N-representability conditions along a potential curve: starting from 7 electrons in 6 orbitals of nitrogen difluoride with its N–F3 bond stretched to 1.75 Å

We compare three geometries.
A. Nitrogen difluoride (F₂N, SMILES F[N]F, with its heavy atoms numbered from the left), with its N–F3 bond stretched from 1.33 to 1.75 Å. Bond lengths in Å: F1–N 1.33.
B. Nitrogen difluoride, with its N–F3 bond stretched from 1.33 to 2.40 Å. Bond lengths in Å: F1–N 1.33.
C. Nitrogen difluoride, with its N–F3 bond stretched from 1.33 to 2.85 Å. Bond lengths in Å: F1–N 1.33.

We keep 7 electrons in 6 atom-centred combinations of ROHF/cc-pVDZ orbitals of the doublet, and freeze the other 18. They are 1 = sp(F1→N), 2 = sp(N→F1), 3 = p(N→F3), 4 = p(F3→N), 5 = s(N), 6 = pz(N).

H = Σ h_pq E_pq + ½ Σ (pq|rs)(E_pq E_rs − δ_qr E_ps), where E_pq = a_p†a_q + b_p†b_q, and a and b annihilate up and down electrons. Our bounds are for this finite model, defined by these rounded integrals, with h_pq = h_qp, (pq|rs) = (qp|rs) = (rs|pq) and all others zero. Repulsion integrals under 8 were replaced by their mean field. All energies are in millihartree. H leaves out the nuclear repulsion and the frozen electrons' energy, which change with the geometry, so only the gaps can be compared between geometries. Each integral is given at A/B/C.
h11 = −3576/−3533/−3513, h22 = −4077/−3954/−3910, h33 = −3864/−3622/−3557, h44 = −2819/−2227/−1995, h55 = −4093/−4017/−3976, h66 = −3754/−3657/−3615, h12 = −529/−528/−528, h13 = −18/−5/−3, h14 = −9/−1/0, h15 = −164/−168/−168, h23 = −58/−8/−13, h24 = −13/−2/0, h25 = −230/−243/−243, h34 = −140/24/48, h35 = −163/−79/−51, h45 = −80/−21/−12
(11|11) = 1134/1138/1138, (11|22) = 551/550/550, (11|33) = 430/440/444, (11|44) = 249/197/172, (11|55) = 376/376/376, (11|66) = 446/449/449, (22|22) = 880/877/875, (22|33) = 706/681/677, (22|44) = 319/231/193, (22|55) = 673/677/677, (22|66) = 696/701/701, (33|33) = 764/696/685, (33|44) = 380/254/206, (33|55) = 675/667/665, (33|66) = 658/640/637, (44|44) = 946/855/843, (44|55) = 309/234/197, (44|66) = 320/229/192, (55|55) = 774/761/758, (55|66) = 679/687/687, (66|66) = 716/728/729
(12|12) = 17/18/18, (23|23) = 54/48/47, (25|25) = 84/87/88, (26|26) = 50/50/50, (34|34) = 9/0/0, (35|35) = 112/124/125, (36|36) = 40/35/35, (56|56) = 125/130/130
(11|12) = 16/17/17, (11|15) = −48/−49/−50, (11|23) = 10/0/0, (11|25) = 75/77/78, (11|34) = −11/−18/−20, (11|35) = −11/0/0, (22|12) = 33/33/32, (22|15) = 11/12/12, (22|23) = 12/0/0, (22|25) = 68/68/68, (22|34) = −11/−16/−15, (33|15) = 13/11/10, (33|23) = 16/0/0, (33|25) = 12/17/18, (33|34) = 0/−12/−12, (33|35) = 50/21/12, (33|45) = 8/0/0, (44|23) = 16/0/0, (44|25) = −8/0/0, (44|35) = 62/38/26, (44|45) = −21/−9/0, (55|15) = 26/26/26, (55|23) = −28/−11/0, (55|25) = −49/−54/−55, (55|34) = −10/−13/−11, (55|35) = −27/−15/−9, (55|45) = 9/0/0, (66|15) = 11/11/11, (66|25) = 20/20/20, (66|34) = −8/−14/−13, (66|35) = 12/0/0
(12|25) = 19/20/20, (15|25) = −12/−13/−13, (23|25) = 8/0/0, (23|35) = 28/31/31, (25|35) = −22/−8/0, (26|56) = 34/34/34, (34|35) = 13/0/0, (36|56) = 19/0/0

We want one set of conditions that bounds the energy E of the lowest doublet well at all three geometries. Which are needed where? The variational 2-RDM (two-electron reduced density matrix) lower bound, or bootstrap, is a semidefinite program. Its unknowns are the one- and two-body moments (expectation values), and it minimizes ⟨H⟩ under conditions that the true state meets. The moments that it finds, the minimizer, need not be those of any state. They can be taken real, and averaged over spin rotations and the changes of orbitals' signs that leave H unchanged. For an open shell, averaging over rotations makes the program smaller but the bound weaker. We start with the sum rules ⟨N⟩ = 7, ⟨E_pq N⟩ = 7⟨E_pq⟩ and ⟨S²⟩ = ¾, and with ⟨O†O⟩ ≥ 0 for every O that removes two electrons (the P condition), adds two (Q) or moves one (G). At each step we try further conditions, going on to larger ones, up to a limit, if none gains much. We shortlist them by their results, and from that list keep the cheapest that lowers the largest gap at least two thirds as much as the best.

For orbital 1, say, α1 = a1†a1, β1 = b1†b1, α1′ = 1 − α1, n1 = E11, m1 = 2 − n1, q1 = n1 − 1, S1 is its spin, and s1 projects on single occupation. Numbers are computed in floating point unless they are called proved. Proved bounds are rounded outwards. Unproved energies and gains can be off by 1 in their last digit, as we round them so that they add up. Working uses the printed numbers, an expectation value given without working uses the unrounded moments, and a 0 may be a small number rounded.

The upper bounds come from trial states. Their main configurations are given as the number of electrons in each orbital, with their weights rounded down.
At A, the lowest doublet eigenvector is at −16801.819, with 111121 37.4%, 201121 24.1%, 110221 15.8%, 200221 8.2%, 021121 5.6%, 020221 2.9%.
At B, the lowest doublet eigenvector is at −15900.078, with 111121 50.8%, 201121 34.2%, 021121 7.3%, 110221 3.2%, 200221 1.7%, 020221 0.58%.
At C, the lowest doublet eigenvector is at −15630.156, with 111121 53.8%, 201121 36.3%, 021121 7.7%, 110221 0.57%, 200221 0.32%, 121111 0.17%.

Step 1. P, Q and G leave gaps of 10.754, 10.208 and 6.427.

We look at A. We show a few of the moments, rounded, in units of 10⁻⁴. We mostly pick ones that differ a lot from the trial state's, or that a test below depends on.
moment | meaning | trial state | minimizer
s3 | p(N→F3) singly occupied | 6777 | 6745
q3q6 | excess electrons in p(N→F3) times excess electrons in pz(N) | 0 | −24
S1·S6 | spin correlation of sp(F1→N) and pz(N) | −204 | −531
S2·S6 | spin correlation of sp(N→F1) and pz(N) | 192 | 423
S3·S6 | spin correlation of p(N→F3) and pz(N) | 668 | 1064
E25 | an electron from s(N) to sp(N→F1) | 93 | 57
E35² | a pair from s(N) to p(N→F3) | −524 | −776
Against the trial state, the minimizer changes the terms of H that move no electrons by −7.34. Among the others, it saves most on moving a pair from s(N) to p(N→F3) (−2.82), then an electron from s(N) to sp(N→F1) (−2.72), then a pair from s(N) to sp(N→F1) (−2.17).

To find the numbered tests, we scan thousands of simple inequalities at the minimizer, and pick a few that it breaks, favouring short ones with a large estimated gain.

(1) W = 5 S3·S4 − 3 S3·S6 vanishes unless p(N→F3) has an unpaired electron. If only orbital 4 has one too, W ≥ −15/4, and if only 6 has, W ≥ −¾. If both have, W is ½ in the quartet and −4 or 3 in the doublets. So W ≥ −4 s3.
⟨4 s3 + 5 S3·S4 − 3 S3·S6⟩ = 4(6745) + 5(−4968) − 3(1064) = −1052, which is impossible. The trial state gives 334. Mixing in 1052/1386 ≈ 76% of the trial state would repair it, so alone it can close at most that much of the gap.

Erdahl's T1 condition is ⟨O†O + OO†⟩ ≥ 0 for any sum O of products of three annihilators. The three-body terms cancel.
(2) This tests the spins and occupations of p(N→F3), p(F3→N) and pz(N) with the T1 operators u = a3a4b6, v = b3a4a6 and w = a3b4a6, writing (u,v) for ⟨u†v + vu†⟩.
(u,u) = ⟨α3α4β6 + α3′α4′β6′⟩ = ⟨1 − α3 − α4 − β6 + α3α4 + α3β6 + α4β6⟩ = 10000 − 3911 − 6177 − 5009 + 115 + 1599 + 3418 = 35
(v,v) = ⟨β3α4α6 + β3′α4′α6′⟩ = ⟨1 − β3 − α4 − α6 + β3α4 + β3α6 + α4α6⟩ = 10000 − 3911 − 6177 − 5009 + 3427 + 1599 + 2781 = 2710
(w,w) = ⟨α3β4α6 + α3′β4′α6′⟩ = ⟨1 − α3 − β4 − α6 + α3β4 + α3α6 + β4α6⟩ = 10000 − 3911 − 6177 − 5009 + 3427 + 2309 + 3418 = 4057
(u,v) = ⟨−a3†b6†b3a6⟩ = 710
(u,w) = ⟨−a4†b6†b4a6⟩ = −637
(v,w) = ⟨−a3†b4†b3a4⟩ = −3312
For O = 8u − 5v − 3w, (O,O) = 64(35) + 25(2710) + 9(4057) − 80(710) − 48(−637) + 30(−3312) = −19081, which is impossible. The trial state gives 3996.

We look at B.
moment | meaning | trial state | minimizer
q3q4 | excess electrons in p(N→F3) times excess electrons in p(F3→N) | −631 | −717
S3·S4 | spin correlation of p(N→F3) and p(F3→N) | −5586 | −6624
S4·S6 | spin correlation of p(F3→N) and pz(N) | −3557 | −2448
E43 | an electron from p(N→F3) to p(F3→N) | 4096 | 4621
E35² | a pair from s(N) to p(N→F3) | −119 | −285
Against the trial state, the minimizer changes the terms of H that move no electrons by −0.63. Among the others, it saves most on moving an electron from p(N→F3) to p(F3→N) (−5.41), then a pair from s(N) to p(N→F3) (−2.06), then a pair from s(N) to sp(N→F1) (−1.94).

(3) This tests the spins and occupations of p(N→F3), p(F3→N) and pz(N) with the T1 operators u = a3a4b6 and v = a3b4a6.
(u,u) = ⟨α3α4β6 + α3′α4′β6′⟩ = ⟨1 − α3 − α4 − β6 + α3α4 + α3β6 + α4β6⟩ = 10000 − 4773 − 5306 − 4997 + 152 + 1650 + 3468 = 194
(v,v) = ⟨α3β4α6 + α3′β4′α6′⟩ = ⟨1 − α3 − β4 − α6 + α3β4 + α3α6 + β4α6⟩ = 10000 − 4773 − 5306 − 4997 + 4568 + 3117 + 3468 = 6077
(u,v) = ⟨−a4†b6†b4a6⟩ = −1632
For O = 3u + v, (O,O) = 9(194) + 6077 + 6(−1632) = −1969, which is impossible. The trial state gives 371.

We look at C.
moment | meaning | trial state | minimizer
s4 | p(F3→N) singly occupied | 9871 | 9791
S3·S4 | spin correlation of p(N→F3) and p(F3→N) | −5215 | −7029
S4·S6 | spin correlation of p(F3→N) and pz(N) | −4609 | −2657
E25 | an electron from s(N) to sp(N→F1) | 118 | 99
E43 | an electron from p(N→F3) to p(F3→N) | 1866 | 2479
Against the trial state, the minimizer changes the terms of H that move no electrons by +0.67. Among the others, it saves most on moving an electron from p(N→F3) to p(F3→N) (−3.36), then an electron from s(N) to sp(N→F1) (−1.76), then a pair from s(N) to sp(N→F1) (−1.49).

(4) W = 8 S3·S4 + 5 S4·S6 vanishes unless p(F3→N) has an unpaired electron. If only orbital 3 has one too, W ≥ −6, and if only 6 has, W ≥ −15/4. If both have, W is 13/4 in the quartet and −27/4 or ¼ in the doublets. So W ≥ −(27/4) s4.
⟨(27/4) s4 + 8 S3·S4 + 5 S4·S6⟩ = (27/4)(9791) + 8(−7029) + 5(−2657) ≈ −3428, which is impossible. The trial state gives 1861.

T2 is like T1, but for products of a creator followed by two annihilators. T2′ extends T2 by letting each of its two squares add its own single annihilators, on any of the same orbitals, to O. Braces limit O to some orbitals. Three sets in braces give the orbitals for each of O's three factors. Doublet or quartet limits O to that spin. We can ask that a few orbitals have a positive reduced density matrix, with only the electron numbers and spins that the other orbitals can complete. Its higher moments are new unknowns, shared with any other condition on those orbitals.
A condition's cost is its number of Lagrange multipliers: one for an equation or inequality, and r(r + 1)/2 for each spin block with r rows, which makes 2034 for P, Q and G. Its gain is the rise in the bound when we add it and solve again.
To search for good orbitals for a type of condition, we estimate the gains of many choices at one geometry, solve with up to three of the most promising, and list the best at that geometry. Other candidates may just take the orbitals of a numbered test. In all we solve with 29 conditions, and list 14. From a long list like this one we also drop some at random, but never the best of all at that geometry.
condition | cost | gain at A | gain at B | gain at C | largest gap
(1) alone | 1 | 0.593 | 0.974 | 0.236 | 10.161
density matrix of {3,4,6} | 104 | 1.260 | 3.020 | 1.141 | 9.494
density matrix of {1,2,4} | 104 | 1.286 | 1.513 | 0.907 | 9.468
(1) for every choice of orbitals | 120 | 0.593 | 0.974 | 0.236 | 10.161
(2) for every choice of orbitals | 120 | 0.777 | 0.577 | 0.146 | 9.977
(3) for every choice of orbitals | 120 | 0.000 | 1.884 | 0.527 | 10.754
(4) for every choice of orbitals | 120 | 0.000 | 1.277 | 0.425 | 10.754
T1 on {3,4,5,6} | 220 | 1.338 | 3.141 | 1.162 | 9.416
T1 on {1,2,3,5} | 220 | 1.457 | 1.692 | 1.470 | 9.297
doublet T1 on {4,6}{3,4,6}{2,3,5,6} | 300 | 1.396 | 2.979 | 1.130 | 9.358
density matrices of {1,2,5}, {1,2,6} and {3,4,6} | 312 | 2.249 | 5.022 | 3.089 | 8.505
T1 on {3,6}{3,4,6}{2,4,5,6} | 328 | 1.397 | 3.024 | 1.130 | 9.357
T2′ on {3,4,6} | 606 | 1.065 | 2.877 | 1.066 | 9.689
T1 on {2,3,4,5,6} | 875 | 1.782 | 3.256 | 1.202 | 8.972
We keep the density matrices of {1,2,5}, {1,2,6} and {3,4,6}, and the gaps become 8.505, 5.186 and 3.338.

Step 2. The largest gap is at A.
moment | meaning | trial state | minimizer
q2m5 | excess electrons in sp(N→F1) times holes in s(N) | 23 | 60
S1·S2 | spin correlation of sp(F1→N) and sp(N→F1) | −4178 | −4205
S2·S3 | spin correlation of sp(N→F1) and p(N→F3) | 108 | 197
S2·S4 | spin correlation of sp(N→F1) and p(F3→N) | −128 | −229
E15 | an electron from s(N) to sp(F1→N) | 0 | 72

(5) This tests the amplitude for moving an electron from sp(N→F1) to p(N→F3) with the T1 operators u = a1a2a5 and v = a1a3a5.
(u,u) = ⟨α1α2α5 + α1′α2′α5′⟩ = ⟨α5′ + α1α2 − α1α5′ − α2α5′⟩ = 115 + 47 − 81 − 73 = 8
(v,v) = ⟨α1α3α5 + α1′α3′α5′⟩ = ⟨α5′ + α1α3 − α1α5′ − α3α5′⟩ = 115 + 2464 − 81 − 92 = 2406
(u,v) = ⟨a3†a2α1 − a3†a2α5′⟩ = 202 − (−12) = 214
For O = 12u − v, (O,O) = 144(8) + 2406 − 24(214) = −1578, which is impossible. The trial state gives 1490.

We solve with 21 conditions, and list 8.
condition | cost | gain at A | gain at B | gain at C | largest gap
T2 on {1,2} | 39 | 0.000 | 0.000 | 0.000 | 8.505
density matrix of {1,2,4} | 104 | 1.047 | 1.034 | 0.411 | 7.458
T1 on {1,2,3,5} | 220 | 0.907 | 0.701 | 0.511 | 7.598
density matrices of {1,2,3}, {1,2,4} and {2,5,6} | 312 | 1.631 | 1.582 | 1.115 | 6.874
T2 on {2,5,6} | 423 | 0.141 | 0.142 | 0.126 | 8.364
T2 on {2,3,4}†{1,2}{1,2,3,5} | 786 | 0.809 | 0.899 | 0.649 | 7.696
T1 on {2,4,5}{1,2,3,5}{1,3,4,5} | 796 | 2.289 | 1.317 | 0.810 | 6.216
T1 on {1,2,3,4,5} | 875 | 2.462 | 1.380 | 0.898 | 6.043
We keep T1 on {2,4,5}{1,2,3,5}{1,3,4,5}, and the gaps become 6.216, 3.869 and 2.528.

Step 3. The largest gap is at A.
moment | meaning | trial state | minimizer
S1·S3 | spin correlation of sp(F1→N) and p(N→F3) | −124 | −193
S1·S6 | spin correlation of sp(F1→N) and pz(N) | −204 | −300
S2·S6 | spin correlation of sp(N→F1) and pz(N) | 192 | 289
E15 | an electron from s(N) to sp(F1→N) | 0 | 62
E35² | a pair from s(N) to p(N→F3) | −524 | −661

We solve with 25 conditions, and list 12.
condition | cost | gain at A | gain at B | gain at C | largest gap
T2 on {1,2} | 39 | 0.000 | 0.000 | 0.000 | 6.216
T1 on {6}{1,2,5}{1,2,5} | 51 | 0.168 | 0.177 | 0.222 | 6.048
T1 on {6}{1,2,5}{1,2,5,6} | 84 | 0.168 | 0.177 | 0.222 | 6.048
T1 on {6}{1,4,5}{2,3,4} | 189 | 0.669 | 0.209 | 0.126 | 5.547
doublet T1 on {6}{2,3,4,5}{1,2,3,4,5} | 300 | 0.856 | 0.290 | 0.181 | 5.360
density matrix of {1,2,5,6} | 846 | 1.036 | 1.235 | 1.179 | 5.180
quartet T2 on {1,2,5,6}†{1,3,4,5,6}{2,3,4,5,6} | 1830 | 0.881 | 0.927 | 0.725 | 5.335
doublet T1 | 2485 | 1.244 | 0.501 | 0.400 | 4.972
all of T1 | 2695 | 1.244 | 0.501 | 0.400 | 4.972
T2 on {1,2,3,5,6}†{1,6}{1,2,3,5,6} | 3870 | 1.408 | 1.216 | 1.171 | 4.808
T2′ on {1,2,3,5,6} | 10455 | 3.721 | 2.769 | 2.147 | 2.495
T2′ on {1,2,3,5,6}†{1,2,4,6}{1,3,5,6} | 13773 | 4.163 | 3.067 | 2.123 | 2.053
We keep T2′ on {1,2,3,5,6}, and the gaps become 2.495, 1.100 and 0.381.

Step 4. The largest gap is at A.
moment | meaning | trial state | minimizer
S1·S3 | spin correlation of sp(F1→N) and p(N→F3) | −124 | −149
S1·S4 | spin correlation of sp(F1→N) and p(F3→N) | 104 | 85
S5·S6 | spin correlation of s(N) and pz(N) | −2 | 10
E25 | an electron from s(N) to sp(N→F1) | 93 | 99
E45 | an electron from s(N) to p(F3→N) | 120 | 215

We solve with 6 conditions, and list 4.
condition | cost | gain at A | gain at B | gain at C | largest gap
density matrices of {1,2,3,4} and {3,4,5,6} | 1692 | 1.079 | 0.463 | 0.208 | 1.416
T2 on {1,2,3,4} | 2380 | 0.096 | 0.000 | 0.000 | 2.399
doublet T1 | 2485 | 0.332 | 0.027 | 0.015 | 2.163
all of T1 | 2695 | 0.332 | 0.027 | 0.015 | 2.163
We keep the density matrices of {1,2,3,4} and {3,4,5,6}, and the gaps become 1.416, 0.637 and 0.173.

Step 5. The largest gap is at A.
moment | meaning | trial state | minimizer
S1·S3 | spin correlation of sp(F1→N) and p(N→F3) | −124 | −152
S2·S3 | spin correlation of sp(N→F1) and p(N→F3) | 108 | 134
S2·S4 | spin correlation of sp(N→F1) and p(F3→N) | −128 | −161
E25 | an electron from s(N) to sp(N→F1) | 93 | 121
E45 | an electron from s(N) to p(F3→N) | 120 | 166

We solve with 8 conditions, and list 5.
condition | cost | gain at A | gain at B | gain at C | largest gap
density matrices of {1,3,5}, {1,3,6}, {1,4,5} and {2,4,6} | 416 | 0.002 | 0.014 | 0.003 | 1.414
density matrices of {1,3,5}, {1,3,6}, {1,4,6} and {2,4,6} | 416 | 0.002 | 0.014 | 0.003 | 1.414
density matrix of {2,3,4,5} | 846 | 0.499 | 0.201 | 0.042 | 0.917
T2 on {1,3,4,5} | 2380 | 0.001 | 0.002 | 0.000 | 1.415
doublet T1 | 2485 | 0.047 | 0.040 | 0.003 | 1.369
We keep the density matrix of {2,3,4,5}, and the gaps become 0.917, 0.436 and 0.131.

The non-parallelity error, the largest gap less the smallest, has gone from 4.327 to 0.786. For comparison, P, Q and G would leave 5.129, 3.852 and 2.676 with all of T1 at a cost of 2695, or 0.235, 0.136 and 0.068 with all of T2′ at a cost of 30201.

For the member of the multiplet with Sz = S, which S₊ annihilates, instead of the average over rotations, P, Q and G alone would cost 5772 and leave an energy gap of 4.859 at A, 4.203 at B and 3.179 at C.

For the conditions that we kept, the Lagrange multipliers write H as a constant plus terms with nonnegative expectation values (a sum-of-squares certificate, too long to print). Rounding them and the trial states, checking in exact arithmetic and rounding the result outwards proves −16802.736 ≤ E(A) ≤ −16801.818, −15900.515 ≤ E(B) ≤ −15900.078 and −15630.288 ≤ E(C) ≤ −15630.156.
Evaluating the certificate in the trial state shows where the remaining gap at A is, rounded so as to add up: 0.002 in P, 0.063 in Q, 0.037 in G, 0.003 in the density matrices of {1,2,5}, {1,2,6} and {3,4,6}, 0.028 in T1 on {2,4,5}{1,2,3,5}{1,3,4,5}, 0.411 in T2′ on {1,2,3,5,6}, 0.279 in the density matrices of {1,2,3,4} and {3,4,5,6} and 0.094 in the density matrix of {2,3,4,5}.